Sturmian bounds for H₁₂¹¹⁺ as a hexagonal prism

Nuclei 1–6 (charge 1) are at height z = 1.2, 2 from the z axis, at azimuths 0°, 60°, …, 300°; nuclei 7–12 (charge 1) are at height z = −1.2, 2 from the z axis, at azimuths 0°, 60°, …, 300°. They are held fixed. An electron in ℝ³, at distances r₁, …, r₁₂ from them, has H = −½Δ − 1/r₁ − … − 1/r₁₂ in atomic units. We enclose its ground energy E.

Bounds are rounded outwards (lower ones down, upper ones up). Gaps come from the printed bounds.

The point group D₆h makes all 12 sites equivalent. The table gives the distances Rᵢⱼ, the potential of the other charges Zⱼ, and ⟨H⟩ (rounded up) in each nucleus's own 1s orbital. Distances, overlaps and matrices are shown rounded, but used unrounded.
site | to 1–12 | Σ Zⱼ/Rᵢⱼ | 1s energy
1 | 2 (×2), 2.4, 3.12 (×2), 3.46 (×2), 4, 4.21 (×2), 4.66 | 3.57 | −3.99
Site 1 gives E ≤ −3.99, and merging all 12 units of charge gives E ≥ −72.

In the inner product of −½Δ + k²/2, k/rᵢ = Σₙ Pᵢₙ/n, where Pᵢₙ projects on the n² Sturmians of shell n about site i (hydrogen orbitals, all with exponent k). So H ≥ −k²/2 exactly when K = Σ ZᵢPᵢₙ/n is at most k (Birman–Schwinger). Past shell N, replacing 1/n by 1/(N+1) raises K and gives a lower bound on E, while replacing it by 0 gives an upper bound. As Σₙ Pᵢₙ = 1, either leaves a finite matrix.

For N = 1, K ≤ 6 + ½Σ ZᵢPᵢ₁, and that sum's nonzero eigenvalues are those of Mᵢⱼ = S(Rᵢⱼ)Zⱼ, with the overlap S(R) = (1+kR)e^(−kR). For a positive v, the top one lies between the least and greatest (Mv)ᵢ/vᵢ (Collatz–Wielandt). At k = 6.6, S(2) = 2.6×10⁻⁵ and the rest are under 0.0005. Each row sums to 1 + 2×2.6×10⁻⁵ + …, which unrounded is at most 1.001. So K ≤ 6 + 1.001/2 ≤ 6.6, and E ≥ −21.78.
For the upper bound, K ≥ Σ ZᵢPᵢ₁. At k = 1.6, S(2) = 0.171, S(2.4) = 0.104, S(3.12) = 0.040, S(3.46) = 0.026, S(4) = 0.012, S(4.21) = 0.0091 and S(4.66) = 0.0049. Each row sums to 1 + 2×0.171 + 0.104 + 2×0.040 + 2×0.026 + 0.012 + 2×0.0091 + 0.0049, which unrounded is at least 1.614. So K reaches 1.614 ≥ 1.6, and E ≤ −1.28.

More shells, with k tuned, give these bounds in interval arithmetic. Only functions invariant under D₆h are needed, as the ground state is positive.
N | functions | tail 12/(N+1) | lower | upper | gap/(−E) | time
1 | 1 | 6 | −21.2 | −1.2 | 422% | 20 ms
2 | 4 | 4 | −10.9 | −1.9 | 190% | 10 ms
3 | 10 | 3 | −7.09 | −2.79 | 91% | 20 ms
4 | 20 | 12/5 | −5.45 | −3.55 | 40% | 10 ms
6 | 56 | 12/7 | −4.80 | −4.51 | 6.1% | 30 ms
8 | 120 | 4/3 | −4.751 | −4.713 | 0.80% | 40 ms
12 | 364 | 12/13 | −4.7406 | −4.7319 | 0.18% | 0.2 s
16 | 816 | 12/17 | −4.7388 | −4.7354 | 0.072% | 1.4 s
20 | 1540 | 4/7 | −4.7382 | −4.7365 | 0.036% | 6.1 s
From N = 12 to 20 the gap falls like N^−3.2. The upper bound passes site 1's −3.99 by N = 6. An uncertified Ritz calculation in 552 Gaussians gives −4.7375.

A cut only misprices the weight beyond it. Here, uncertified, are the N = 20 trial state's weights ⟨Pᵢₙ⟩ in percent, the Gaussians' ⟨1/rᵢ⟩ = −∂E/∂Zᵢ, and the same derivative of the N = 2 lower bound.
site | n=1 | 2 | 3 | 4 | 5 | 6 | 7 | n>7 | ⟨1/rᵢ⟩ | at N=2
1 | 2.6 | 6.9 | 14.5 | 22.1 | 23.2 | 16.9 | 8.9 | 4.9 | 0.429 | 1.81
So ⟨−½Δ⟩ ≈ −4.737 + 12×0.429 ≈ 0.41.

Multiplying every length by t, at N = 16, with the nuclear repulsion U ≥ 21.43/t:
t | E | gap/(−E) | E + U at least
0.25 | [−15.6480, −15.6461] | 0.012% | 70.0
0.5 | [−8.7981, −8.7960] | 0.024% | 34.0
0.75 | [−6.1500, −6.1474] | 0.042% | 22.4
1 | [−4.7388, −4.7354] | 0.072% | 16.6
1.25 | [−3.8610, −3.8565] | 0.12% | 13.2
1.5 | [−3.2628, −3.2565] | 0.19% | 11.0
2 | [−2.504, −2.490] | 0.56% | 8.21
E rises with t (Lieb–Simon), so each row's lower bound holds out to the next, starting from −72 at t = 0. That keeps E + U above hydrogen's −0.5 for all t ≤ 2.